Raising a lower bound with T1 and T2 operators, a few at a time: 6 electrons in 5 orbitals of allylamine with its C2–H7 bond stretched to 2.30 Å

Allylamine (C₃H₇N, SMILES C=CCN, with its heavy atoms numbered from the left), with its C2–H7 bond stretched from 1.08 to 2.30 Å. Bond lengths in Å: C2–C3 1.50. We keep 6 electrons in 5 atom-centred combinations of RHF/6-31G* orbitals, and freeze the other 26. They are 1 = sp(C2→C3), 2 = sp(C3→C2), 3 = sp(C2→H7), 4 = s(H7), 5 = sp(N).

Let a_p and b_p remove an up and a down electron from orbital p, and E_pq = a_p†a_q + b_p†b_q. Then H = Σ h_pq E_pq + ½ Σ (pq|rs) (E_pq E_rs − δ_qr E_ps) is defined by these rounded integrals, with h_pq = h_qp and (pq|rs) = (qp|rs) = (rs|pq). Any others are set to zero. That can drop small repulsion integrals, apart from their mean field, which we add to h. With that and the rounding, this H is only a model of the active space. Energies are in millihartree.
h11 = −2200, h22 = −2028, h33 = −1927, h44 = −1429, h55 = −1994, h12 = −483, h13 = −126, h14 = 5, h15 = −8, h23 = 65, h24 = −6, h25 = 83, h34 = −60, h35 = 10, h45 = −2
(11|11) = 835, (11|22) = 510, (11|33) = 585, (11|44) = 228, (11|55) = 220, (22|22) = 803, (22|33) = 350, (22|44) = 182, (22|55) = 294, (33|33) = 639, (33|44) = 281, (33|55) = 187, (44|44) = 603, (44|55) = 142, (55|55) = 719
(12|12) = 15, (13|13) = 60, (23|23) = 6, (25|25) = 3, (34|34) = 8
(11|12) = 25, (11|13) = −13, (11|15) = −2, (11|23) = −3, (11|24) = −4, (11|25) = 10, (11|34) = −29, (22|12) = 14, (22|13) = −16, (22|14) = 2, (22|23) = −30, (22|24) = −7, (22|25) = 18, (22|34) = −12, (22|35) = −3, (33|13) = 23, (33|14) = −2, (33|15) = −3, (33|23) = 18, (33|25) = 5, (33|34) = −18, (33|35) = 2, (44|12) = 2, (44|13) = 18, (44|14) = −4, (44|15) = −2, (44|23) = 7, (44|24) = 4, (44|34) = −10, (55|12) = −5, (55|13) = 4, (55|15) = −3, (55|23) = −6, (55|25) = −3, (55|35) = 3, (55|45) = 4
(12|13) = −2, (12|23) = −3, (13|14) = −6, (13|23) = 2, (13|24) = 2, (13|25) = −2, (13|34) = 3

E₀ is the lowest energy of this finite-basis H for 6 electrons with total spin 0. ⟨H⟩ is linear in the moments γ_pq = ⟨E_pq⟩ and Γ(pq|rs) = ⟨E_pq E_rs⟩ − δ_qr γ_ps, the spin-free one- and two-electron reduced density matrices (RDMs). As H is real, we can take the state to be real, with γ_pq = γ_qp and Γ(pq|rs) = Γ(rs|pq) = Γ(qp|sr). Minimizing ⟨H⟩ over all values of the moments that meet a chosen set of necessary conditions is a semidefinite program, and gives a lower bound (the variational 2-RDM method, or bootstrap).

Our operators are the excitations E_pq, the triplet excitations M_pq = √6 b_p†a_q, the singlet pairs S_pq = b_q a_p + b_p a_q, the triplet pairs T_pq = √6 a_q a_p, the hole pairs S† and T†, and c_p = √2 a_p and c†. The square roots only clear fractions. Averaging a state over all directions of its spin leaves γ and Γ unchanged, so we always do so, for trial states too. Then γ and Γ determine the averages of our operators' products, through ⟨a_p†a_q⟩ = γ_pq/2, ⟨a_p†b_r†b_s a_q⟩ = [2Γ(pq|rs) + Γ(ps|rq)]/6 and ⟨a_p†a_r†a_s a_q⟩ = [Γ(pq|rs) − Γ(ps|rq)]/6, and the same with a and b exchanged.

The N-representability conditions that we impose are:
- Sum rules, two for the number of electrons and one for the total spin: Σ γ_pp = 6, Σ_r Γ(pq|rr) = 5γ_pq and Σ_r Γ(pr|rq) = −γ_pq.
- The square O†O has ⟨O†O⟩ ≥ 0 for every real combination O of the operators in a chosen basis, so that their moment matrix ⟨A†B⟩ is positive semidefinite. It has a block for each type of operator, and the constant 1 counts as type E. Complete blocks give the P (S, T), Q (S†, T†) and G (E, M) conditions.

For a cubic operator O, the three-body terms cancel in the anticommutator {O†, O} = O†O + OO†, which we take as its square. So ⟨{O†, O}⟩ ≥ 0 is one more condition on the same moments (Erdahl). Cubic operators in the basis get blocks of their own, with entries ⟨{A†, B}⟩. The blocks Ec and Ma hold the products E_pq c_r (spin 1/2) and M_pq a_r (spin 3/2), and if complete they give the T2 condition. Sc and Ta hold S_pq c_r (spin 1/2) and T_pq a_r (spin 3/2), and give T1. Not all are independent, as S_pq c_r + S_qr c_p + S_rp c_q = 0. As in the T2′ condition, block Ec can also take linear operators L′ and L″, through ⟨(O + L′)†(O + L′) + (O + L″)(O + L″)†⟩ ≥ 0.

This H is small enough to diagonalize, so we do that first. To make a trial state, we take the main kets of the exact lowest state, and optimize and round their amplitudes. This trial state, which we don't normalize, gives an upper bound. In its kets, pq creates the singlet pair a_p†b_q† + a_q†b_p†, and pp creates a_p†b_p†.
ψ = 500|12 34 55⟩ + 446|11 34 55⟩ + 398|22 34 55⟩ + 310|11 44 55⟩ + 298|12 44 55⟩ + 211|12 33 55⟩ + 208|22 44 55⟩ + 184|22 33 55⟩ + 177|11 33 55⟩ − 113|11 24 55⟩ + 86|14 22 55⟩ + 71|15 22 34⟩ − 66|11 25 34⟩ − 53|11 25 44⟩ + 48|15 22 44⟩ − 36|11 23 55⟩ + 28|13 22 55⟩ + 28|15 22 33⟩ − 25|11 25 33⟩ − 23|24 33 55⟩ + 21|23 44 55⟩ − 16|33 44 55⟩ − 14|11 22 45⟩ + 13|13 44 55⟩ − 12|14 33 55⟩ + 11|13 24 55⟩ + 8|22 35 44⟩ + 7|11 22 34⟩ + 6|11 22 44⟩ − 5|22 33 45⟩ − 4|11 22 35⟩ + 4|12 35 44⟩ + 3|11 35 44⟩ − 3|13 25 44⟩ + 3|14 25 33⟩ + 3|25 33 44⟩ + 2|13 22 45⟩
Its energy is U ≈ −8001.963, and its correlation energy, counted from the determinant of its most occupied natural orbitals, is 69. The orbitals hold 1.08, 0.96, 0.91, 1.07 and 1.98 electrons. By the gap we mean U minus the lower bound, and by a gain or loss a rise or fall of the lower bound. We also use E₀ to judge our progress and decide when to stop.

We start with every linear and quadratic operator in the basis. The bound is then −8003.163.

At each step we look for single operators or small groups that would rule out the current minimizer, and shortlist them, mainly by cheap estimates that use ψ. We try each candidate by solving again, and keep the one that raises the bound most per operator. Those that we show or work through are picked afterwards: the winner, and a sample that favours large gains and violations. Choices are made before rounding, and ties or very near ties are broken arbitrarily. Gains, losses and computed bounds follow from the rounded gaps, so a very small gain or loss shows as zero. Moments, matrix entries, weights and other diagnostics are each rounded from unrounded values, so they can disagree in the last digits, or show as zero when small. Numbers are computed in floating point unless they are called proved. Proved bounds are rounded outwards, and the windows between them come from the printed numbers, as do percentages. By the minimizer we mean the optimal moments, taken near their analytic centre if they aren't unique.

The dual solution is a certificate: it writes ⟨H⟩ as the bound plus nonnegative terms, such as weighted squares. A term's slack is its value in ψ, so the slacks add up to the gap and show where the bound, or ψ, falls short. In a tight certificate, an operator's square can therefore have a large weight only if the operator nearly annihilates ψ. A certificate's split into squares isn't unique, so squares that we quote in different places can come from different splits.

Step 1. The gap is 1.200. We try 16 candidates, and show 4.
Terms with most slack, taking at most one from each block: the square of E11 − 0.91 E44 + 0.61 E22 − 0.43 E13 + … with weight 118 has 0.26; the square of M11 + 0.5 M21 − 0.31 M12 + 0.31 M22 + … with weight 70 has 0.22.
The off-diagonal moments that lower the minimizer's energy most, relative to ψ, are Γ(13|31) = −0.508 (−0.488 in ψ; coefficient 60 in ⟨H⟩, counting every term with this moment), Γ(13|13) = −0.004 (0.000 in ψ; coefficient 60 in ⟨H⟩) and Γ(11|34) = 0.8694 (0.8662 in ψ; coefficient −58 in ⟨H⟩).
Gains from some candidates: M11a4, M33a4 and M42a3 → 0.149; M33a4 and M41a4 → 0.026; S11c4, S33c2 and S44c3 → 0.076; S33c2, S33c5 and S44c3 → 0.002.
A larger group can help where its members can't. So when progress is slow, we may also add many of a block's operators at once, and repeatedly drop those that the certificate needs least. Of the groups along the way that are small enough for one step (never over 14) and keep over 15% of the gain that the pruning starts with, we take the one that gains most per operator. Blocks that are hardly violated or lack fewer than four operators are left out. A dash means that the operators added gain too little to be worth pruning, or that pruning left no such group. In block Ec the pruning starts from only 64 of the missing operators.
block | lowest eigenvalue if complete | missing operators | gain from all | group left by pruning | its gain | per operator
Ec | −0.014 | 135 | 1.181 | – | – | –
Ma | −0.013 | 50 | 1.124 | M12a3, M13a4, M21a2, M21a5, M31a4, M32a4, M33a4, M41a2, M41a3, M41a4, M41a5, M42a3, M43a4 | 0.718 | 0.055
Sc | −0.014 | 50 | 1.113 | S11c2, S11c3, S11c5, S13c2, S13c4, S14c3, S22c3, S23c1, S24c3, S33c2, S34c2, S35c1, S44c1, S44c2 | 0.561 | 0.040
We keep M12a3, M13a4, M21a2, M21a5, M31a4, M32a4, M33a4, M41a2, M41a3, M41a4, M41a5, M42a3 and M43a4.

If a square averages to −v at the minimizer, forcing it up to zero should raise the bound by about kv²/2, where k is its stiffness. A new operator often gains more than that, since it allows other squares too. One extra solve gives the stiffness of every square: 1/k = gᵀ(∇²Φ)⁻¹g, where g is the gradient of that average with respect to the independent moments, and Φ = −μ Σ log det is the interior-point solver's barrier, summed over the blocks and scalar inequalities, at the central path's point with μ = gap/200.

Step 2. The gap is 0.482. We try 42 candidates, and show 10.
Slack in each block or other part of the certificate, leaving out any that rounds to zero: E 0.178, M 0.027, S 0.035, S† 0.090, T† 0.044, Ma 0.108.
Terms with most slack: the square of E22 − 0.9 E33 + 0.6 E12 + 0.66 + … with weight 114 has 0.11; the square of S33† + 0.98 S34† + 0.93 S44† + 0.84 S12† + … with weight 27 has 0.06.
add | lowest eigenvector of the enlarged matrix | eigenvalue −v | eigenvector's square in ψ | k | kv²/2 | gain
M11a3 | 0.7 M41a2 − 0.5 M21a2 − 0.3 M42a3 + 0.09 M11a3 + … | −0.0013 | 0.0011 | 16000 | 0.014 | 0.018
M11a4 | 0.9 M33a4 − 0.2 M42a3 + 0.2 M41a2 − 0.07 M11a4 + … | −0.0011 | 0.00031 | 46000 | 0.028 | 0.041
M11a4, M23a4 | 0.6 M23a4 − 0.5 M33a4 + 0.4 M43a4 + 0.2 M31a4 + … | −0.0023 | 0.0010 | 14000 | 0.037 | 0.071
M13a5 | 0.6 M43a4 − 0.5 M41a2 − 0.4 M21a2 − 0.011 M13a5 + … | −0.00016 | 0.00037 | 790000 | 0.010 | 0.011
M14a5 | 0.5 M42a3 − 0.5 M43a4 + 0.4 M41a2 + 0.011 M14a5 + … | −0.00016 | 0.00042 | 710000 | 0.009 | 0.010
M21a3, M22a3 | 0.5 M21a2 − 0.5 M41a2 + 0.3 M42a3 + 0.3 M13a4 + … | −0.0026 | 0.00056 | 11000 | 0.037 | 0.073
M23a5 | 0.7 M43a4 − 0.4 M41a2 − 0.4 M21a2 + 0.012 M23a5 + … | −0.00017 | 0.00039 | 620000 | 0.009 | 0.011
M31a2 | 0.6 M42a3 − 0.5 M41a2 + 0.3 M32a4 − 0.1 M31a2 + … | −0.00012 | 0.00049 | 300000 | 0.002 | 0.005
M34a5 | 0.8 M43a4 − 0.4 M21a2 − 0.3 M41a3 − 0.021 M34a5 + … | −0.00021 | 0.00047 | 200000 | 0.004 | 0.010
M42a4 | 0.6 M43a4 + 0.6 M41a2 + 0.3 M33a4 + 0.05 M42a4 + … | −0.00027 | 0.00036 | 180000 | 0.007 | 0.008
We keep M11a4, which takes two electrons from sp(C2→C3) and s(H7) and puts one into sp(C2→C3).

Step 3. The gap is 0.441. We try 42 candidates, and show 7.
add | eigenvector | −v | in ψ | k | kv²/2 | gain
M21a3, M21a4 | 0.7 M13a4 − 0.4 M31a4 + 0.3 M42a3 − 0.3 M41a3 + … | −0.0029 | 0.00055 | 10000 | 0.042 | 0.071
M21a4 | 0.7 M13a4 − 0.4 M31a4 + 0.4 M42a3 + 0.2 M21a4 + … | −0.0018 | 0.0015 | 9600 | 0.016 | 0.023
M21a4, M22a3, M51a4 | 0.7 M13a4 − 0.4 M31a4 − 0.3 M43a4 − 0.3 M41a3 + … | −0.0031 | 0.00045 | 11000 | 0.053 | 0.101
M23a4 | 0.7 M23a4 + 0.6 M43a4 + 0.2 M31a4 − 0.1 M13a4 + … | −0.0018 | 0.0010 | 19000 | 0.031 | 0.030
M34a5 | 0.6 M43a4 − 0.4 M21a2 + 0.4 M42a3 − 0.02 M34a5 + … | −0.00019 | 0.00028 | 190000 | 0.003 | 0.007
M51a3 | 0.7 M42a3 + 0.4 M32a4 − 0.4 M31a4 − 0.008 M51a3 + … | −0.000088 | 0.00053 | 760000 | 0.003 | 0.004
M53a5 | 0.6 M43a4 − 0.5 M42a3 − 0.3 M41a2 + 0.06 M53a5 + … | −0.00025 | 0.00034 | 340000 | 0.011 | 0.016
We keep M21a3 and M21a4. The new certificate has M21a4 in the square of M13a4 − 0.58 M41a2 − 0.25 M43a4 + 0.18 M21a4 + …, with weight 42.

Step 4. The gap is 0.370. We try 34 candidates, and show 8.
add | eigenvector | −v | in ψ | k | kv²/2 | gain
M11a2 | 0.7 M11a2 + 0.3 M31a4 − 0.3 M41a2 + 0.3 M21a2 + … | −0.0019 | 0.00031 | 33000 | 0.060 | 0.073
M12a5 | 0.5 M42a3 + 0.4 M13a4 − 0.4 M31a4 + 0.05 M12a5 + … | −0.000088 | 0.00031 | 380000 | 0.001 | 0.004
M23a4 | 0.7 M23a4 + 0.4 M43a4 − 0.3 M42a3 − 0.3 M33a4 + … | −0.0020 | 0.00031 | 13000 | 0.026 | 0.044
M24a5 | 0.6 M43a4 + 0.6 M13a4 − 0.3 M42a3 + 0.01 M24a5 + … | −0.00011 | 0.00026 | 150000 | 0.001 | 0.004
M31a3 | 0.6 M42a3 − 0.5 M41a2 + 0.4 M32a4 + 0.2 M31a3 + … | −0.000064 | 0.00034 | 740000 | 0.002 | 0.004
M33a5 | 0.6 M43a4 − 0.5 M21a2 − 0.4 M13a4 − 0.016 M33a5 + … | −0.00028 | 0.00037 | 220000 | 0.009 | 0.012
M52a3 | 0.5 M43a4 + 0.5 M41a2 − 0.4 M41a3 + 0.017 M52a3 + … | −0.00018 | 0.00038 | 140000 | 0.002 | 0.006
M53a4 | 0.7 M13a4 + 0.5 M41a2 − 0.3 M41a3 − 0.07 M53a4 + … | −0.00015 | 0.00031 | 140000 | 0.002 | 0.004
We keep M11a2, which takes two electrons from sp(C2→C3) and sp(C3→C2) and puts one into sp(C2→C3). To see why M11a2 and M21a5 go together, note that M11a2|15 22 34⟩ = M21a5|11 34 55⟩. These kets have amplitudes 71 and 446 in ψ, so they cancel in M11a2 − 0.16 M21a5. Its square averages to 0.024 in ψ, against 0.057 for M11a2 alone. The new certificate has M11a2 in the square of M11a2 − 0.69 M33a4 + 0.56 M43a4 − 0.48 M13a4 + …, with weight 30.

Step 5. The gap is 0.297. We try 32 candidates, and show 10.
Terms with most slack: the square of E22 − 0.9 E11 + 0.85 E12 − 0.72 E21 + … with weight 151 has 0.07; the square of S44† + 0.93 S34† + 0.85 S33† + 0.47 S13† + … with weight 38 has 0.036.
add | eigenvector | −v | in ψ | k | kv²/2 | gain
M11a3 | 0.6 M11a2 − 0.4 M21a2 + 0.3 M41a2 + 0.1 M11a3 + … | −0.00092 | 0.00040 | 29000 | 0.012 | 0.021
M22a3 | 0.4 M11a2 + 0.4 M41a2 − 0.4 M21a2 − 0.1 M22a3 + … | −0.0011 | 0.00041 | 21000 | 0.013 | 0.016
M23a4 | 0.7 M23a4 + 0.4 M13a4 + 0.3 M43a4 − 0.3 M42a3 + … | −0.00087 | 0.00015 | 23000 | 0.009 | 0.018
M23a5 | 0.5 M43a4 + 0.4 M13a4 + 0.4 M33a4 + 0.013 M23a5 + … | −0.00011 | 0.00018 | 470000 | 0.003 | 0.005
M24a5 | 0.5 M13a4 + 0.4 M33a4 − 0.4 M41a2 + 0.007 M24a5 + … | −0.000041 | 0.00013 | 1100000 | 0.001 | 0.002
M31a2 | 0.6 M11a2 − 0.5 M33a4 + 0.3 M21a2 + 0.08 M31a2 + … | −0.000073 | 0.00029 | 730000 | 0.002 | 0.003
M33a5 | 0.6 M21a2 − 0.4 M43a4 + 0.3 M11a2 + 0.017 M33a5 + … | −0.00021 | 0.00026 | 130000 | 0.003 | 0.004
M51a3 | 0.5 M43a4 + 0.5 M33a4 − 0.4 M21a2 − 0.014 M51a3 + … | −0.00011 | 0.00019 | 410000 | 0.002 | 0.004
M51a5 | 0.7 M42a3 + 0.4 M32a4 − 0.3 M31a4 − 0.2 M51a5 + … | −0.000059 | 0.00038 | 700000 | 0.001 | 0.002
M52a3 | 0.5 M33a4 + 0.4 M43a4 − 0.4 M41a3 + 0.014 M52a3 + … | −0.00012 | 0.00023 | 410000 | 0.003 | 0.005
We keep M11a3, which takes two electrons from sp(C2→C3) and sp(C2→H7) and puts one into sp(C2→C3).

Step 6. The gap is 0.276. We try 37 candidates, and show 8.
Slack by part: E 0.076, M 0.020, S 0.024, S† 0.057, T† 0.029, Ma 0.070.
add | eigenvector | −v | in ψ | k | kv²/2 | gain
M22a3 | 0.4 M22a3 + 0.4 M12a3 + 0.4 M21a3 + 0.3 M11a3 + … | −0.00082 | 0.00029 | 18000 | 0.006 | 0.012
M22a4 | 0.7 M13a4 − 0.5 M21a2 + 0.3 M41a2 + 0.08 M22a4 + … | −0.00033 | 0.00023 | 190000 | 0.010 | 0.008
M23a5 | 0.6 M21a2 − 0.5 M13a4 − 0.5 M11a2 − 0.022 M23a5 + … | −0.00028 | 0.00022 | 160000 | 0.006 | 0.008
M34a5 | 0.7 M21a2 + 0.5 M13a4 − 0.3 M32a4 + 0.03 M34a5 + … | −0.00034 | 0.00032 | 150000 | 0.009 | 0.008
M42a4 | 0.9 M21a2 − 0.2 M31a4 − 0.2 M43a4 − 0.09 M42a4 + … | −0.00033 | 0.00026 | 140000 | 0.008 | 0.008
M43a5 | 0.8 M21a2 − 0.4 M43a4 + 0.3 M13a4 − 0.05 M43a5 + … | −0.00042 | 0.00032 | 140000 | 0.012 | 0.011
M51a4 | 0.7 M13a4 − 0.5 M21a2 + 0.4 M41a2 + 0.03 M51a4 + … | −0.00058 | 0.00017 | 130000 | 0.022 | 0.019
M52a4 | 0.7 M13a4 + 0.4 M41a2 − 0.4 M21a2 − 0.03 M52a4 + … | −0.00052 | 0.00022 | 130000 | 0.018 | 0.015
We keep M51a4, which takes two electrons from sp(C2→C3) and s(H7) and puts one into sp(N).

Step 7. The gap is 0.257. We try 36 candidates, and show 10.
add | eigenvector | −v | in ψ | k | kv²/2 | gain
M12a5 | 0.6 M11a2 − 0.5 M41a2 − 0.3 M13a4 + 0.1 M12a5 + … | −0.00031 | 0.00022 | 190000 | 0.009 | 0.016
M22a3 | 0.4 M12a3 + 0.4 M11a2 + 0.4 M22a3 + 0.4 M11a3 + … | −0.00076 | 0.00020 | 23000 | 0.007 | 0.013
M22a4 | 0.7 M11a2 + 0.5 M43a4 + 0.3 M31a4 + 0.06 M22a4 + … | −0.000060 | 0.00015 | 900000 | 0.002 | 0.003
M23a4 | 0.8 M23a4 − 0.3 M33a4 − 0.3 M42a3 + 0.3 M13a4 + … | −0.00064 | 0.00015 | 41000 | 0.008 | 0.020
M31a3 | 0.4 M41a2 + 0.4 M42a3 + 0.4 M13a4 + 0.3 M31a3 + … | −0.00013 | 0.00026 | 300000 | 0.003 | 0.005
M34a5 | 0.7 M21a2 − 0.4 M43a4 + 0.3 M13a4 + 0.03 M34a5 + … | −0.00019 | 0.00036 | 120000 | 0.002 | 0.003
M44a5 | 0.7 M21a2 − 0.5 M43a4 + 0.3 M13a4 − 0.019 M44a5 + … | −0.00025 | 0.00031 | 140000 | 0.004 | 0.006
M51a5 | 0.4 M41a2 + 0.4 M42a3 + 0.3 M13a4 − 0.3 M51a5 + … | −0.00011 | 0.00021 | 400000 | 0.002 | 0.005
M52a3 | 0.6 M43a4 − 0.5 M21a2 + 0.3 M11a2 + 0.024 M52a3 + … | −0.00019 | 0.00022 | 220000 | 0.004 | 0.006
M53a5 | 0.5 M11a2 + 0.4 M12a3 + 0.4 M53a5 + 0.4 M21a3 + … | −0.00069 | 0.00018 | 37000 | 0.009 | 0.013
We keep M23a4, which takes two electrons from sp(C2→H7) and s(H7) and puts one into sp(C3→C2).

Step 8. The gap is 0.237. We try 35 candidates.
As a check, we then solve for each operator not yet in block Ma, with these gains: M11a5 → 0.020; M12a4 → 0.003; M12a5 → 0.023; M13a5 → 0.012; M14a5 → 0.003; M22a3 → 0.020; M22a4 → 0.003; M22a5 → 0.020; M23a5 → 0.014; M24a5 → 0.004; M31a2 → 0.001; M31a3 → 0.004; M31a5 → 0.000; M32a3 → 0.006; M32a5 → 0.000; M33a5 → 0.008; M34a5 → 0.008; M42a4 → 0.007; M42a5 → 0.001; M43a5 → 0.010; M44a5 → 0.010; M51a2 → 0.014; M51a3 → 0.012; M51a5 → 0.004; M52a3 → 0.007; M52a4 → 0.008; M52a5 → 0.003; M53a4 → 0.017; M53a5 → 0.020; M54a5 → 0.003.
The best of these is also the best of our candidates. We keep M12a5, which takes two electrons from sp(C3→C2) and sp(N) and puts one into sp(C2→C3). Note that M11a2|15 22 34⟩ = −M12a5|22 34 55⟩. These kets have amplitudes 71 and 398 in ψ, so they cancel in M11a2 + 0.18 M12a5. Its square averages to 0.024 in ψ, against 0.057 for M11a2 alone.

Step 9. The gap is 0.214. We try 34 candidates, and show 6.
add | eigenvector | −v | in ψ | k | kv²/2 | gain
M12a4, M14a5 | 0.5 M12a4 + 0.5 M21a4 + 0.3 M42a3 − 0.3 M13a4 + … | −0.00089 | 0.00018 | 34000 | 0.013 | 0.033
M22a3 | 0.4 M12a3 + 0.4 M11a2 + 0.4 M21a3 + 0.4 M22a3 + … | −0.00054 | 0.00017 | 43000 | 0.006 | 0.013
M22a4 | 0.5 M21a2 − 0.5 M11a2 + 0.4 M23a4 − 0.05 M22a4 + … | −0.000040 | 0.00013 | 1500000 | 0.001 | 0.003
M34a5 | 0.6 M21a2 − 0.5 M43a4 − 0.3 M23a4 + 0.03 M34a5 + … | −0.00019 | 0.00035 | 120000 | 0.002 | 0.005
M53a4 | 0.6 M53a4 − 0.4 M21a2 + 0.3 M13a4 + 0.3 M42a3 + … | −0.00057 | 0.00032 | 36000 | 0.006 | 0.012
M53a5 | 0.4 M12a3 + 0.4 M11a2 + 0.4 M21a3 + 0.4 M53a5 + … | −0.00055 | 0.00017 | 57000 | 0.009 | 0.013
We keep M12a4 and M14a5.

Step 10. The gap is 0.181. We try 32 candidates, and show 9.
add | eigenvector | −v | in ψ | k | kv²/2 | gain
M22a4 | 0.5 M33a4 + 0.4 M11a2 − 0.4 M23a4 + 0.2 M22a4 + … | −0.000033 | 0.00013 | 980000 | 0.001 | 0.001
M22a5, M51a2, M52a3 | 0.5 M51a2 − 0.4 M42a3 + 0.3 M31a4 + 0.3 M41a3 + … | −0.00082 | 0.00032 | 18000 | 0.006 | 0.018
M23a5 | 0.4 M43a4 − 0.4 M21a2 + 0.4 M11a2 + 0.04 M23a5 + … | −0.00024 | 0.00012 | 440000 | 0.013 | 0.015
M31a2 | 0.4 M11a2 − 0.4 M12a4 + 0.4 M13a4 + 0.05 M31a2 + … | −0.000031 | 0.00014 | 1200000 | 0.001 | 0.001
M32a3, M33a5, M52a3 | 0.6 M31a4 + 0.3 M21a3 + 0.3 M13a4 − 0.3 M32a3 + … | −0.00090 | 0.00039 | 25000 | 0.010 | 0.024
M32a3, M34a5, M51a3 | 0.5 M31a4 + 0.3 M21a2 + 0.3 M21a3 + 0.3 M13a4 + … | −0.00090 | 0.00040 | 24000 | 0.010 | 0.029
M43a5 | 0.6 M21a2 − 0.4 M43a4 + 0.3 M21a4 − 0.05 M43a5 + … | −0.00027 | 0.00016 | 170000 | 0.006 | 0.009
M51a2 | 0.4 M31a4 + 0.4 M51a2 + 0.4 M41a3 − 0.3 M13a4 + … | −0.00044 | 0.00038 | 37000 | 0.004 | 0.005
M53a4 | 0.5 M53a4 + 0.4 M13a4 − 0.3 M21a2 − 0.3 M33a4 + … | −0.00041 | 0.00027 | 24000 | 0.002 | 0.005
We keep M23a5, which takes two electrons from sp(C2→H7) and sp(N) and puts one into sp(C3→C2).

With 24 operators added, the bound is −8002.129 and the gap is 0.166. We stop here to keep the program small.

To judge what completing one block would gain, we can add up kv²/2 over the negative eigenvectors that it would have at the last minimizer:
block | lowest eigenvalue | Σ kv²/2 | gain
Ec | −0.0031 | 0.30 | 0.147
Ma | −0.0014 | 0.058 | 0.090
Sc | −0.0015 | 0.058 | 0.079
Ta | 0 | 0 | 0.000
Completing every cubic block would leave a gap of 0.019.

A cheaper search takes the candidate with the highest score per operator at each step, without trying the others. Let −v be the lowest eigenvalue that the candidate's block would have at the minimizer, and s the average in ψ of that eigenvector's square. To offset the factors √6, we divide the violations in blocks Ma and Ta by 1.5 before comparing them. From the same start, each score picks up to 13 operators, and stops sooner if it finds no candidate that fits. These are its picks, and the gap after each:
By the violation v: S11c4, S33c2 and S44c3 → 1.124; S13c4 and S33c1 → 0.979; S22c3, S24c3, S33c5 and S44c1 → 0.856; S23c4 → 0.784; S12c4 → 0.672; S33c4 → 0.617; S14c3 → 0.570.
By the relative violation v/(v + s): M33a4 and M42a3 → 1.169; M22a4 → 1.066; M43a5 → 1.006; M21a3 → 0.968; M54a5 → 0.942; M32a3 and M41a4 → 0.848; M32a4 → 0.818; M31a4 → 0.787; M43a4 → 0.761; M21a4 → 0.741; M13a4 → 0.650.
By their product v²/(v + s): S11c4, S33c2 and S44c3 → 1.124; S13c4 and S33c1 → 0.979; S22c3, S24c3, S33c5 and S44c1 → 0.856; S23c4 → 0.784; S12c4 → 0.672; S33c4 → 0.617; S14c3 → 0.570.
By the estimate kv²/2, capped at gap × v/(v + s): M11a4, M33a4 and M42a3 → 1.051; M12a3 → 1.007; M43a5 → 0.942; M21a3, M31a4, M32a4 and M41a4 → 0.794; M11a2, M21a2 and M32a3 → 0.690; M23a4 → 0.644.
The search above, which also added many operators at once and pruned them, left 0.482 after 13 operators.

The sum-of-squares certificate for the conditions that we chose, rounded to rational numbers and verified in exact arithmetic, proves E₀ ≥ −8002.130. These are some of its main squares:
weight | operator | slack
116 | S12 − 0.63 S22 − 0.55 S11 + 0.26 S13 + … | 0.007
106 | S12† + 0.69 S11† + 0.51 S22† + 0.18 S13† + … | 0.005
85 | M11a2 + 0.36 M31a4 + 0.3 M23a4 + 0.29 M43a4 + … | 0.010
67 | M23a4 + 0.49 M21a2 − 0.42 M41a2 − 0.35 M33a4 + … | 0.008
37 | M12a4 + 0.97 M21a4 + 0.36 M41a3 + 0.32 M31a4 + … | 0.013
32 | M13a4 − 0.8 M21a2 − 0.78 M42a3 − 0.61 M41a2 + … | 0.013
The operator S12 − 1.1 S22 takes an electron from the antibonding combination of sp(C2→C3) and sp(C3→C2), φ1 − 1.1φ2 (where φ_p is orbital p), which holds only 0.06 electrons. So its square averages to only 0.063 in ψ, against 1.1 for S12 alone.
The operator S12† + 1.1 S11† puts an electron into the bonding combination of sp(C3→C2) and sp(C2→C3), φ2 + 1.1φ1, which already holds 1.98 electrons. So its square averages to only 0.024 in ψ, against 1.1 for S12† alone.
Note that M12a4|22 34 55⟩ = −M21a4|11 34 55⟩. These kets have amplitudes 398 and 446 in ψ, so they cancel in M12a4 + 0.89 M21a4. Its square averages to 0.10 in ψ, against 1.2 for M12a4 alone.

With the trial state, we have proved −8002.130 ≤ E₀ ≤ −8001.963, a window of 0.167, or 0.24% of ψ's correlation energy. Our earlier diagonalization gave E₀ ≈ −8001.982, so the lower bound is off by 0.148 and the upper by 0.019.